Exactly solvable pieces for the SU(3) Heisenberg model on the honeycomb lattice

SU(3) spins, each with three colours, sit on the infinite honeycomb lattice. Its 2D cell has two sites (A1, A2), and A2(−1,0) is A2 shifted by (−1,0) cells. Each cell's three bonds are equivalent, with J = 1: A1–A2, A1–A2(−1,0), A1–A2(0,−1).
H = Σ J Pᵢⱼ counts each bond once, and Pᵢⱼ swaps two sites' colours. Bound the ground-state energy per site, e.

Decimal bounds are rounded outwards (lower ones down, upper ones up). Gaps and percentages come from the printed numbers.

Let p be the mean of ⟨P⟩ over the bonds. There are 3/2 bonds per site, so e = (3/2)p. An operator inequality on a small piece, averaged over its symmetry copies, constrains p in any state. Minimizing e under such constraints gives a lower bound. A piece's sites are numbered as listed. The sum C of all swaps within a set equals Σ (column − row) over the boxes of its Young diagram, which has at most three rows, and subsets' diagrams combine by the Littlewood–Richardson rule. Diagrams are given by row lengths, in the order of the C terms.

Single bonds allow −1 ≤ p ≤ 1, so e ≥ −3/2, with the optimum p = −1.

Stars.
(a) On the three-arm star {A1, A2, A2(−1,0), A2(0,−1)}, P₁₂+P₁₃+P₁₄ = C(1…4) − C(2…4) has minimum −2, at [2,1,1] [2,1] (C = −2, 0), and next −1, at [3,1] [3] (C = 2, 3). Its three bonds give 3p ≥ −2, which the last optimum's −3 violates.
By (a), e = (1/2)(3p) ≥ −1, now at p = −2/3.

Trial states give upper bounds.
A group of n sites, antisymmetrized in n colours, has P = −1 inside. Between groups of n and m sites with s colours in common, ⟨P⟩ = s/(nm).
Colour {A1, A2(0,−1)} with 1,2 and {A2, A1(0,1)} with 1,3, and repeat by (1,0) and (1,−2). Then p = (2 × (−1) + 4 × 1/4)/6 = −1/6, so e ≤ −1/4 = −0.25.
Colour {A1, A1(0,−1), A2(0,−1)} with 1,2,3 and {A2, A1(0,1), A2(0,1)} with 1,2,3, and repeat by (1,0) and (1,−3). Then p = (4 × (−1) + 5 × 1/3)/9 = −7/27, so e ≤ −7/18 < −0.3888.
Random colours have e = 1/2, and the second state gains 8/9 on that.

Each row keeps the pieces above it, except in the last column. Gaps run from the exact fractions above to the −7/18 of the second state, relative to that gain.
pieces added | inequalities kept for these pieces (the strongest for each left side) | e ≥ | gap | e ≥ from these and single bonds
single bonds | 2 | −1.5000 | 125% | −1.5000
stars | 1 | −1.0000 | 69% | −1.0000

So −1.0000 ≤ e ≤ −0.3888.

With unweighted pieces alone, the bound depends on the number of colours as follows:
colours | inequalities that decide | e ≥
2 | 3p ≥ −1 (three-arm star) | −1/2
3 | 3p ≥ −2 (three-arm star) | −1
4, 5, 6 or 8 | p ≥ −1 (bond) | −3/2